The Neumann gap of a polyomino of 19 squares

· A B · · · ·
· · C D E · ·
· F G H I J K
· L M N · · ·
· O P · · · ·
Q R S · · · ·

With ∂ψ/∂n = 0 on the boundary of these 19 unit squares, the continuum −∇² has λ₁ = 0. Bound λ₂. Refine the bounds with high-order elements.

Bounds are rounded outwards (lower ones down, upper ones up). Widths come from the printed bounds.

Let m be the mean of ψ on a square. Over adjacent pairs, Σ(m − m′)² ≤ ∫|∇ψ|², and the variance within the squares is at most ∫|∇ψ|²/π². Adding the variances between and within them gives 1/λ₂ ≤ 1/a + 1/π², where a is the gap of the squares' graph Laplacian.

Dropping DH, EI, LM, MN, OP and RS leaves a tree. Join every pair of squares by its path. By Cauchy–Schwarz, 19/a is at most the largest total length of the paths through one link.

link | smaller side | sizes | each side's summed distances to it | total length
FG | FLOQR | 5, 14 | 10, 29 | 5×14 + 14×10 + 5×29 = 355
GH | HIJKN | 5, 14 | 7, 32 | 5×14 + 14×7 + 5×32 = 328
FL | LOQR | 4, 15 | 6, 43 | 4×15 + 15×6 + 4×43 = 322
CG | ABCDE | 5, 14 | 6, 33 | 5×14 + 14×6 + 5×33 = 319
LO | OQR | 3, 16 | 3, 58 | 3×16 + 16×3 + 3×58 = 270
HI | IJK | 3, 16 | 3, 47 | 3×16 + 16×3 + 3×47 = 237
GM | MPS | 3, 16 | 3, 38 | 3×16 + 16×3 + 3×38 = 210
OR | QR | 2, 17 | 1, 74 | 2×17 + 17×1 + 2×74 = 199
IJ | JK | 2, 17 | 1, 63 | 2×17 + 17×1 + 2×63 = 177
MP | PS | 2, 17 | 1, 54 | 2×17 + 17×1 + 2×54 = 159
BC | AB | 2, 17 | 1, 50 | 2×17 + 17×1 + 2×50 = 151
CD | DE | 2, 17 | 1, 50 | 2×17 + 17×1 + 2×50 = 151
QR | Q | 1, 18 | 0, 91 | 18 + 91 = 109
JK | K | 1, 18 | 0, 80 | 18 + 80 = 98
PS | S | 1, 18 | 0, 71 | 18 + 71 = 89
AB | A | 1, 18 | 0, 67 | 18 + 67 = 85
DE | E | 1, 18 | 0, 67 | 18 + 67 = 85
HN | N | 1, 18 | 0, 52 | 18 + 52 = 70

So a ≥ 19/355 and λ₂ ≥ 0.0532. The full Laplacian has the diagonal (1, 2, 3, 3, 2, 2, 4, 4, 3, 2, 1, 3, 4, 2, 3, 3, 1, 3, 2). With 0.154 taken off it, the pivots are 0.846, 0.664, 1.34, 2.10, 1.37, 1.85, 2.20, 2.21, 1.04, 0.882, −0.288, 2.32, 3.50, 2.34, 2.36, 2.03, 0.846, 1.13, 0.010. Only K's is negative, so a > 0.154 and λ₂ ≥ 0.151. From above, try a bilinear ψ with these corner values:

  ·  10   9   9   ·   ·   ·   ·
  ·  10   8   8  10  11   ·   ·
  ·  −3   1   5   9  13  20  22
  ·  −5  −4   0   5  15  20  22
  · −11 −10  −6   0   ·   ·   ·
−21 −18 −15 −15   ·   ·   ·   ·
−21 −20 −18 −17   ·   ·   ·   ·

Summed from A to S, ∫|∇ψ|² = (16 + 6 + 190 + 82 + 48 + 120 + 246 + 244 + 336 + 226 + 24 + 222 + 312 + 364 + 244 + 334 + 34 + 76 + 40)/6 = 1582/3, ∫ψ² = (3088 + 2604 + 1180 + 2344 + 4182 + 330 + 132 + 934 + 4128 + 10516 + 15888 + 2136 + 1056 + 184 + 6682 + 4924 + 14416 + 11380 + 9526)/36 = 47815/18 and ∫ψ = 5/4. Without its mean, ψ gives λ₂ ≤ 0.199. On triangles of diameter h, Crouzeix–Raviart elements with Liu's correction, and conforming linear ones, give these lower and upper bounds:

h | edges | lower | upper | width/upper | time
1 | 128 | 0.165 | 0.199 | 17% | 10 ms
1/2 | 484 | 0.174 | 0.188 | 7.4% | 20 ms
1/4 | 1880 | 0.1778 | 0.1829 | 2.8% | 50 ms
1/8 | 7408 | 0.1792 | 0.1813 | 1.2% | 0.4 s (also bounding λ₃ to λ₆)

The finest mesh also proves λ₃ ≥ ρ = 0.298. For a normalized trial state u of energy Λ < ρ and a field σ with div σ = −Λu and σ·n = 0 on the walls, let η² = ∫|σ − ∇u|². Lehmann–Goerisch gives 1/λ₂ ≤ 1/Λ + ρη²/(Λ²(ρ − Λ)).

degree | triangles | η² | lower | upper Λ | width/upper | time
2 | 76 | 0.0037 | 0.1737 | 0.1829 | 5.0% | 20 ms
3 | 244, graded | 5.0×10⁻⁵ | 0.18014 | 0.180272 | 0.073% | 40 ms
4 | 412, graded | 1.4×10⁻⁶ | 0.1802333 | 0.1802369 | 0.0020% | 0.1 s